Barta bounds for the 1sσ level of FBe¹²⁺ at R = 0.12

An electron in ℝ³ has H = −½Δ − 9/r_A − 4/r_B in atomic units, with A and B fixed 0.12 apart. With ξ = (r_A+r_B)/0.12 and η = (r_B−r_A)/0.12, 1sσ is f(ξ)g(η), where f has no node and g has no node. We enclose its energy E without any integral.

Bounds are rounded outwards (lower ones down, upper ones up). Gaps come from the printed bounds.

The atomic ψ = exp(−9r_A) has Hψ/ψ = −81/2 − 4/r_B, which has no floor. With both cusps, exp(−9r_A − 4r_B) has Hψ/ψ = −97/2 − 36cos θ, where AB subtends θ at the electron, so −169/2 ≤ E ≤ −25/2.

For E = −(1250/9)p², 2r_Ar_B(H−E) acts on fg as the sum of
X = −(ξ²−1)∂² − 2ξ∂ + p²(ξ²−1) − 1.56ξ and Y = −(1−η²)∂² + 2η∂ + p²(1−η²) − 0.6η.
X's lowest eigenvalue α and Y's lowest β grow with p and cancel at 1sσ, so α + β ≥ 0 at some p proves E ≥ −(1250/9)p². By Barta's inequality they lie within the ranges of Xf/f and Yg/g for positive trial functions.

From below, take p = 0.715, t = (ξ−1)/(ξ+1) in [0,1), and f = (ξ+1)^(0.1) e^(−0.715ξ). Then Xf/f has the term (1.43×1.1 − 1.56)ξ ≥ 0.013, and the rest is −0.243 − 0.01t, which runs from −0.243 at t = 0 to −0.253 at 1. Adding the ξ term's 0.013, α ≥ −0.24.
Put g = exp(∫v dη) with v = 0.31 + 0.14η. Then Yg/g = 0.511 − 0.6η − 0.511η² − (1−η²)(0.236 + 0.087η + 0.020η²) + 2η(0.31 + 0.14η)
= 0.275 − 0.067η − 0.015η² + 0.087η³ + 0.020η⁴,
whose turning and end values are 0.260 at η = −1, 0.295 at −0.49, 0.250 at 0.52 and 0.300 at 1. So β ≥ 0.25, α + β ≥ 0.01, and E ≥ −(1250/9)(0.715)² ≥ −71.1. Here and below, coefficients are shown rounded, but each step and value uses the exact ones.

From above, take p = 0.695, and f = (ξ+1)^(0.12) e^(−0.695ξ). Then Xf/f has the term (1.39×1.12 − 1.56)ξ ≤ −0.0032, and the rest is −0.287 − 0.014t, which runs from −0.287 at t = 0 to −0.301 at 1. Adding the ξ term's −0.0032, α ≤ −0.29.
Put g = exp(∫v dη) with v = 0.33 + 0.11η. Then Yg/g = 0.483 − 0.6η − 0.483η² − (1−η²)(0.219 + 0.073η + 0.012η²) + 2η(0.33 + 0.11η)
= 0.264 − 0.013η − 0.056η² + 0.073η³ + 0.012η⁴,
whose turning and end values are 0.160 at η = −1, 0.265 at −0.09, 0.253 at 0.55 and 0.280 at 1. So β ≤ 0.28, α + β ≤ −0.01, and E ≤ −(1250/9)(0.695)² ≤ −67.0.

At p = 0.715, β's floor 0.25 becomes −0.32 without the coefficient 0.31 and −0.02 without the coefficient 0.14. Without (ξ+1)^(0.1), Xf/f would fall like −0.13ξ and give no bound.

Tuning p and the polynomials in the two exponents, of the listed degrees in t and η, gives these bounds on E. It starts from a fit to the finite-difference results below. The slack is how far the floors lie under α and β at the true p.
degrees | lower | upper | gap/(−E) | slack under α, β | time
0, 0 | −138 | −51 | 126% | 0.009, 0.9 | 2 ms
0, 1 | −84.6 | −64.6 | 29% | 0.009, 0.3 | 30 ms
1, 2 | −69.8 | −68.1 | 2.5% | 0.0004, 0.02 | 60 ms
1, 3 | −68.918 | −68.870 | 0.070% | 0.0004, 0.0003 | 40 ms
2, 4 | −68.903 | −68.876 | 0.039% | 1×10⁻⁵, 0.0003 | 50 ms
3, 6 | −68.88976 | −68.88948 | 0.00041% | 1×10⁻⁶, 2×10⁻⁶ | 70 ms
4, 8 | −68.8895935 | −68.8895862 | 1.1×10⁻⁵% | <10⁻⁶, <10⁻⁶ | 90 ms

Finite differences, uncertified, give E ≈ −68.8896 and α = −β ≈ −0.2616. At degree 2, the best Yg/g touches its floor at −1.00 (weight 0.19) and 0.52 (weight 0.81), the weights being the Lagrange multipliers of the search for the highest floor. As a distribution these have ⟨η⟩ = 0.23 and ⟨η²⟩ = 0.41, against the true 0.21 and 0.36.